Ground-state positivity for a compass model on an open chain of four sites

Each site has a spin ½ with Pauli matrices X, Y, Z, and a string is a product of these. Without a trial state, bound ⟨O⟩ from below in every ground state, for
  (a) H = −X₁X₂ − Z₂Z₃ − X₃X₄
    O = Z₂Z₃
  (b) H = −X₁X₂ − Z₂Z₃ + 2X₃X₄
    O = −X₃X₄
  (c) H = −Z₁Z₂ − 2X₂X₃ − 2Z₃Z₄
    O = X₂X₃

Lower bounds are rounded down. Percentages come from the rounded numbers as printed.

(a) No operator A can lower a ground state's energy E₀, so ⟨A†[H, A]⟩ = ⟨A†(H − E₀)A⟩ ≥ 0. Write Re for the Hermitian part. A commutator with H has mean 0 in any eigenstate. Take
  A₁ = 4Y₂ − 2iX₂Z₃ + 10iX₁Z₂ + 7Y₂X₃X₄
    [H, A₁] = −8iX₁Z₂ − 24Y₂ − 14iX₁Z₂X₃X₄ + 8iX₂Z₃ + 4X₂Y₃X₄
    Re(A₁†[H, A₁]) = −192 + 370X₁X₂ + 112X₁X₂X₃X₄ + 108Z₂Z₃ − 300X₃X₄ + 68X₁Y₂Y₃X₄
  i[H, X₁Y₂Z₃]/2 = Z₂Z₃ − X₁X₂ − X₁Y₂Y₃X₄, whose mean is 0
  i[H, Z₂Y₃X₄]/2 = −X₁Y₂Y₃X₄ − X₃X₄ + Z₂Z₃, whose mean is 0
Let W = Re(A₁†[H, A₁]) + 370(i[H, X₁Y₂Z₃]/2) − 300(i[H, Z₂Y₃X₄]/2), and compare it with O term by term:
operator | coefficient in W | in 178·O
Z₂Z₃ | 108 + 370 − 300 = 178 | 178
X₁X₂ | 370 + 370·(−1) = 0 | 0
X₁X₂X₃X₄ | 112 | 0
X₃X₄ | −300 − 300·(−1) = 0 | 0
X₁Y₂Y₃X₄ | 68 + 370·(−1) − 300·(−1) = −2 | 0
1 | −192 | 0
So 178·O = W + 192 − 112X₁X₂X₃X₄ + 2X₁Y₂Y₃X₄. As ⟨W⟩ ≥ 0 and no string's mean exceeds 1 in size, ⟨O⟩ ≥ (192 − 112 − 2)/178 = 39/89 ≥ 0.4382.

Numerically (uncertified) the least mean is 0.447, of which the bound proves 98%.

(b) Take
  A₁ = 5Y₄ − 4iX₃Z₄ + Z₂Z₃Y₄
    [H, A₁] = 2iX₁Y₂Z₃Y₄ − 8Z₂Y₃Z₄ − 16Y₄ + 20iX₃Z₄
    Re(A₁†[H, A₁]) = −160 + 2X₁X₂ + 16Z₂Z₃ − 172X₃X₄ + 8X₁Y₂Y₃X₄
  i[H, Z₂Y₃X₄]/2 = −X₁Y₂Y₃X₄ − X₃X₄ − 2Z₂Z₃, whose mean is 0
Let W = Re(A₁†[H, A₁]) + 8(i[H, Z₂Y₃X₄]/2):
operator | in W | in 180·O
X₃X₄ | −172 + 8·(−1) = −180 | −180
X₁X₂ | 2 | 0
Z₂Z₃ | 16 + 8·(−2) = 0 | 0
X₁Y₂Y₃X₄ | 8 + 8·(−1) = 0 | 0
1 | −160 | 0
So 180·O = W + 160 − 2X₁X₂. Thus ⟨O⟩ ≥ (160 − 2)/180 = 79/90 ≥ 0.8777.

Numerically the least mean is 0.949, of which the bound proves 92%.

(c) Take
  A₁ = 3Y₃ + 2iX₂Z₃ + Z₁Z₂Y₃ − 3iX₃Z₄
    [H, A₁] = −20Y₃ + 4iZ₁Z₂X₃Z₄ − 12iX₂Z₃ + 12iX₃Z₄ + 4Z₁Y₂Z₃
    Re(A₁†[H, A₁]) = −120 − 24Z₁Z₂ + 24Z₁Z₂Z₃Z₄ + 80X₂X₃ + 100Z₃Z₄ + 20Z₁Y₂Y₃Z₄
  i[H, Z₁Y₂X₃]/2 = −X₂X₃ + 2Z₁Z₂ + 2Z₁Y₂Y₃Z₄, whose mean is 0
  i[H, X₂Y₃Z₄]/2 = Z₁Y₂Y₃Z₄ + 2Z₃Z₄ − 2X₂X₃, whose mean is 0
Let W = 3Re(A₁†[H, A₁]) + 40(i[H, Z₁Y₂X₃]/2) − 140(i[H, X₂Y₃Z₄]/2):
operator | in W | in 480·O
X₂X₃ | 3·80 + 40·(−1) − 140·(−2) = 480 | 480
Z₁Z₂ | 3·(−24) + 40·2 = 8 | 0
Z₁Z₂Z₃Z₄ | 3·24 = 72 | 0
Z₃Z₄ | 3·100 − 140·2 = 20 | 0
Z₁Y₂Y₃Z₄ | 3·20 + 40·2 − 140 = 0 | 0
1 | 3·(−120) = −360 | 0
So 480·O = W + 360 − 8Z₁Z₂ − 72Z₁Z₂Z₃Z₄ − 20Z₃Z₄. Thus ⟨O⟩ ≥ (360 − 8 − 72 − 20)/480 = 13/24 ≥ 0.5416.

Numerically the least mean is 0.555, of which the bound proves 98%.